9 + 8 + 3 unequal charges on the sphere S³ with the Riesz repulsion 1/r²

20 classical particles lie on the unit sphere in ℝ⁴: 9 of kind A with charge q = 1, 8 of kind B with charge q = 2 and 3 of kind C with charge q = 6. A pair at chord distance r has the energy qq′ times 1/r². Enclose the lowest total energy E₀.

Bounds are rounded outwards (lower ones down, upper ones up). Unless stated otherwise, gaps come from the printed bounds.

With t = x·y = 1 − r²/2, two unit charges have f(t) = 1/(2 − 2t). The zonal polynomials of S³ are P₁ = t, P₂ = (4t² − 1)/3, P₃ = 2t³ − t, P₄ = (16t⁴ − 12t² + 1)/5, … By the addition theorem, Σ_ij z_i z_j P_k(t_ij) ≥ 0 for any weights z.

First take z = q. Then any h = Σ c_k P_k ≤ f with c₁, c₂, … ≥ 0 gives E₀ ≥ [1849c₀ − 149h(1)]/2, as Σq = 43 and Σq² = 149. That is the Delsarte–Yudin problem for M = 1849/149 ≈ 12.409 equal particles. If their low multipoles vanished, a particle's partners would have Σ t^j = M⟨t^j⟩ − 1, with the uniform average ⟨t^j⟩, that is −1, 2.1023, −1, 0.5512, … The best h of degree m touches f at the nodes t of their Gauss or Radau rule, with weights w, and proves 74.5 Σ w f. The table uses the unrounded t and w.
m | t (w) | f(t) | lower bound
1 | −0.088 (11.41) | 0.4597 | 390.7
2 | −1 (2), 0.106 (9.41) | 0.2500, 0.5592 | 429.3
3 | −0.638 (4.2), 0.233 (7.21) | 0.3052, 0.6520 | 445.6

A single h touches f at the same t for all pairs, whatever their charges. Instead give pairs of the kinds a and b their own h_ab = c_ab + Σ G_k[a, b] P_k ≤ f. If the matrices G_k are positive semidefinite, each multipole term T_k = ½ Σ_ij q_i q_j G_k[a_i, a_j] P_k(t_ij) is nonnegative, and E is a constant plus Σ_pairs qq′(f − h_ab) + Σ T_k. A certificate of degree 3, checked in interval arithmetic, is
h_AA = 0.6649 + 0.899 P₁ + 0.718 P₂ + 0.462 P₃
h_AB = 0.6644 + 0.841 P₁ + 0.636 P₂ + 0.35 P₃
h_AC = 0.6358 + 0.688 P₁ + 0.424 P₂ + 0.162 P₃
h_BB = 0.6577 + 0.788 P₁ + 0.565 P₂ + 0.266 P₃
h_BC = 0.6227 + 0.644 P₁ + 0.376 P₂ + 0.123 P₃
h_CC = 0.5816 + 0.527 P₁ + 0.251 P₂ + 0.057 P₃
The G_k pass an exact positivity test, with determinants 4.1×10⁻⁷, 5.9×10⁻⁷, 4.2×10⁻⁸. The constant is qq′c_ab for each pair, less ½q² Σ_k G_k[a, a] for each particle:
E₀ ≥ 36 × 0.6649 + 144 × 0.6644 + 162 × 0.6358 + 112 × 0.6577 + 288 × 0.6227 + 108 × 0.5816 − 4.5 × 2.079 − 16 × 1.619 − 54 × 0.835 = 458.0729.

Semidefinite programs give the best certificates. The middle columns are the dual optimum's nearest shell with at least 0.05 partners, as t (partners), and are uncertified.
degree | A around A | A around B | A around C | B around B | B around C | C around C | lower bound | seconds
1 | 0.029 (8) | 0.005 (9) | −0.091 (9) | −0.02 (7) | −0.118 (8) | −0.225 (2) | 392.9 | 0.1
2 | 0.285 (5.45) | 0.248 (7.3) | 0.099 (8.08) | 0.209 (6.27) | 0.052 (5.95) | −0.135 (1.99) | 434.5 | 0.2
3 | 0.522 (5.27) | 0.46 (3.37) | 0.219 (6.93) | 0.395 (4.58) | 0.141 (5.94) | −0.155 (1.19) | 458.36 | 0.2
4 | 0.584 (4.53) | 0.503 (2.39) | 0.261 (6.97) | 0.414 (5.18) | 0.168 (4.51) | −0.149 (1.79) | 462.80 | 0.3
5 | 0.615 (2.14) | 0.513 (3.41) | 0.311 (6.47) | 0.409 (4.33) | 0.184 (4.33) | −0.089 (1.38) | 464.69 | 0.4
9 | 0.605 (2.3) | 0.518 (3.48) | 0.31 (6.12) | 0.414 (3.59) | 0.185 (5.31) | −0.08 (0.87) | 464.77 | 0.7
16 | 0.605 (2.3) | 0.518 (3.48) | 0.31 (6.12) | 0.414 (3.59) | 0.185 (5.31) | −0.08 (0.87) | 464.77 | 1.1

The best of 800 numerical descents has its nearest pairs in these ranges (up to four in a row).
pairs | t (partners) | energy of all such pairs
A around A | 0.62 (0.44), 0.56 to 0.51 (1.11), 0.41 (0.44), 0.31 (0.67) | 21.073
A around B | 0.58 to 0.4 (3.5), 0.29 (0.25), −0.1 to −0.17 (0.75), −0.27 to −0.31 (1.5) | 91.557
A around C | 0.4 to 0.23 (6), −0.39 (0.33), −0.47 to −0.55 (2), −0.93 (0.67) | 98.593
B around B | 0.47 to 0.33 (3.25), −0.03 (0.25), −0.31 to −0.38 (1.5), −0.47 (0.5) | 65.439
B around C | 0.22 to 0.16 (5.33), −0.35 (0.67), −0.46 (0.67), −0.52 to −0.53 (1.33) | 150.763
C around C | −0.05 (0.67), −0.68 (1.33) | 38.450
So 464.77 ≤ E₀ ≤ 465.88. Relative to the correlation energy (the 384.1 saved over random positions), the gap is 5.3% with a single h of degree 3, and with matrices 19% at degree 1, 8.2% at 2, 2.0% at 3, 0.80% at 4, 0.31% at 5, 0.29% at 9 and 0.29% at 16.

From unrounded values, the last gap comes from f − h on AB pairs (21%), f − h on AC pairs (16%), T₆ (15%), f − h on AA pairs (10%) and other terms, each no larger (38% in all). In the degree-16 certificate, the top eigenvectors of G₁, G₂, …, times the charges, weight a C 4.27, 2.99, 1.57, 0.13, −1.16, −1.71 times as much as an A, against the charge ratio 6.